Bounds on the spin states of a tetrahedral d⁶ complex

The cluster has eight orbitals and 12 electrons, with model parameters in eV:
- ion A: orbitals xz, yz, xy, z² and x²−y² at ε = −9.5, with xz, yz and xy raised by 1.5; U = 3, J = 0.5
- ligand L: orbitals xz, yz and xy at ε = 0; no interaction
Each atom has Σ εᵢnᵢ + U Σ nᵢ↑nᵢ↓, plus Kanamori's (U − 5J/2)nᵢnⱼ − 2J Sᵢ·Sⱼ + J(c†ᵢ↑c†ᵢ↓cⱼ↓cⱼ↑ + h.c.) for each pair of its orbitals. The hopping −t Σσ (c†ᵢσ cⱼσ + h.c.) has t = 1 for A(xz)–L(xz), A(yz)–L(yz) and A(xy)–L(xy). Ligand orbitals are named after the d orbitals whose symmetry they share.

E(S) is this finite model's lowest energy with total spin S, measured from −26.5 eV, the rounded minimum without hopping. Which spin is lowest, and how much of the Hilbert space does a proof need?

Bounds are rounded outwards (lower ones down, upper ones up, after a tiny safety margin that can shift even round values). Unless stated otherwise, differences and percentages come from the printed numbers, and those marked ≤ are rounded up.

Write n(s) for an atom with n electrons and spin s. The atomic multiplets used below are
- A: 6(2) at −26.5; 6(1) at −25.637; 6(0) at −24.637, −23.532 and −20.863; 7(3/2) at −23.5 and −22; 7(1/2) at −22 and −21.303; 8(1) at −17.5 and −16; 8(0) at −16.5
- L: 0 for any filling

Sort the states of spin S into classes by the multiplet on each atom. If a state's parts have lengths xₖ, then ⟨H⟩ ≥ Σ fₖxₖ² − 2Σ τₖₗxₖxₗ, where fₖ is class k's atomic energy and τₖₗ, for l < k, is the norm of the hopping between two classes. So this comparison matrix's lowest eigenvalue bounds E(S) from below. H also conserves the parity of the electron count in each of {A(xz), L(xz)}, {A(yz), L(yz)}, {A(xy), L(xy)}, A(z²) and A(x²−y²), so each parity sector can have its own matrix, and E(S) is at least the least of their bounds. Numerically a lowest state lies in (even, even, even, even, even) for S = 0, (odd, odd, even, even, even) for S = 1 and (odd, odd, odd, even, odd) for S = 2. There the matrix has 18 classes for S = 0, 17 classes for S = 1 and four classes for S = 2, of which the table lists the main ones.

class | A L | f | τ to earlier rows, S = 0 | τ to earlier rows, S = 1 | τ to earlier rows, S = 2 | x² at the bound, S = 2 | true weight
1 | 6(2) 6(0) | 0 | no such state | no such state | – | 0.880 | 0.880
2 | 6(1) 6(0) | 0.863 | no such state | – | no such state | – | –
3 | 6(0) 6(0) | 1.863 | – | no such state | no such state | – | –
4 | 6(0) 6(0) | 2.968 | – | no such state | no such state | – | –
5 | 7(3/2) 5(1/2) | 3 | no such state | 1.13 to 2 | no such state | – | –
6 | 7(1/2) 5(1/2) | 4.5 | 1.70 to 3 | 1.27 to 2 | no such state | – | –
7 | 7(3/2) 5(1/2) | 4.5 | no such state | no such state | 1.73 to 1 | 0.116 | 0.116
8 | 7(1/2) 5(1/2) | 5.197 | 1.02 to 3, 1.93 to 4 | 1.02 to 2 | no such state | – | –
9 | 6(0) 6(0) | 5.637 | 0.331 to 6, 0.220 to 8 | no such state | no such state | – | –
10 | 8(1) 4(0) | 9 | no such state | 1.63 to 5, 1.00 to 6, 0.829 to 8 | no such state | – | –
11 | 8(1) 4(1) | 9 | 1.50 to 6, 1.66 to 8 | 0.816 to 5, 1.22 to 6, 0.677 to 8 | no such state | – | –
12 | 8(0) 4(0) | 10 | 1.66 to 6, 1.24 to 8 | no such state | no such state | – | –
13 | 8(0) 4(1) | 10 | no such state | 1.50 to 6, 0.829 to 8 | no such state | – | –
14 | 8(1) 4(1) | 10.5 | no such state | no such state | 2.00 to 7 | 0.004 | 0.004
the rest | … | … | … | … | … | 0.00003 | 0.00003

With their entries unrounded, the whole matrices' lowest eigenvalues are at least 0.3952, −0.3189 and −0.6297. Next, keep all states below a cut in f. Alone they give an upper bound. Keeping their coupling to the rest, whose own block is replaced by floors from its comparison matrix, gives a lower bound. For S = 2 the cuts keep 2, 5, 26, 44 and 65 of 70 states. The last row is a verified diagonalization, and the others took 1.1 s in all.

method | E(0) | E(1) | E(2)
classes by charge alone | ≥ 0.595 | ≥ −0.529 | ≥ −0.869
classes by multiplet | ≥ 0.395 | ≥ −0.348 | ≥ −0.630
classes by multiplet and parity | ≥ 0.395 | ≥ −0.319 | ≥ −0.630
cut at 1 eV | ≥ 0.395 | [−0.319, 0.863] | [−0.630, 0.001]
cut at 3 eV | [0.395, 1.863] | [−0.319, 0.863] | [−0.630, 0.001]
cut at 6 eV | [0.476, 0.835] | [−0.319, −0.099] | [−0.630, −0.589]
cut at 10 eV | [0.664, 0.754] | [−0.242, −0.204] | [−0.630, −0.589]
cut at 16 eV | [0.666, 0.675] | [−0.240, −0.233] | [−0.630, −0.628]
all states | [0.6662, 0.6663] | [−0.2394, −0.2393] | [−0.6297, −0.6296]

For S = 2 the multiplet bound in the sector shown is tight to 10⁻⁶ eV before rounding. Finer classes needn't help: for S = 0, splitting the charge classes by multiplet lowers the bound. The ground state is a quintet, and the triplet is 390.2 to 390.4 meV higher. Given its upper bound, the rows down to classes by charge alone already exclude the other spins shown.

With every hopping scaled, the bound by multiplet and parity and a numerical eigenvector give these brackets.

factor | E(0) | E(1) | E(2) | width/|E(2)|
0.25 | [1.7738, 1.7759] | [0.78294, 0.78347] | [−0.04151, −0.04150] | ≤0.03%
0.5 | [1.500, 1.529] | [0.5497, 0.5571] | [−0.16412, −0.16411] | ≤0.01%
1.5 | [−1.231, −0.517] | [−1.608, −1.349] | [−1.33598, −1.33597] | ≤0.01%
2 | [−3.119, −1.899] | [−3.189, −2.664] | [−2.22137, −2.22136] | ≤0.01%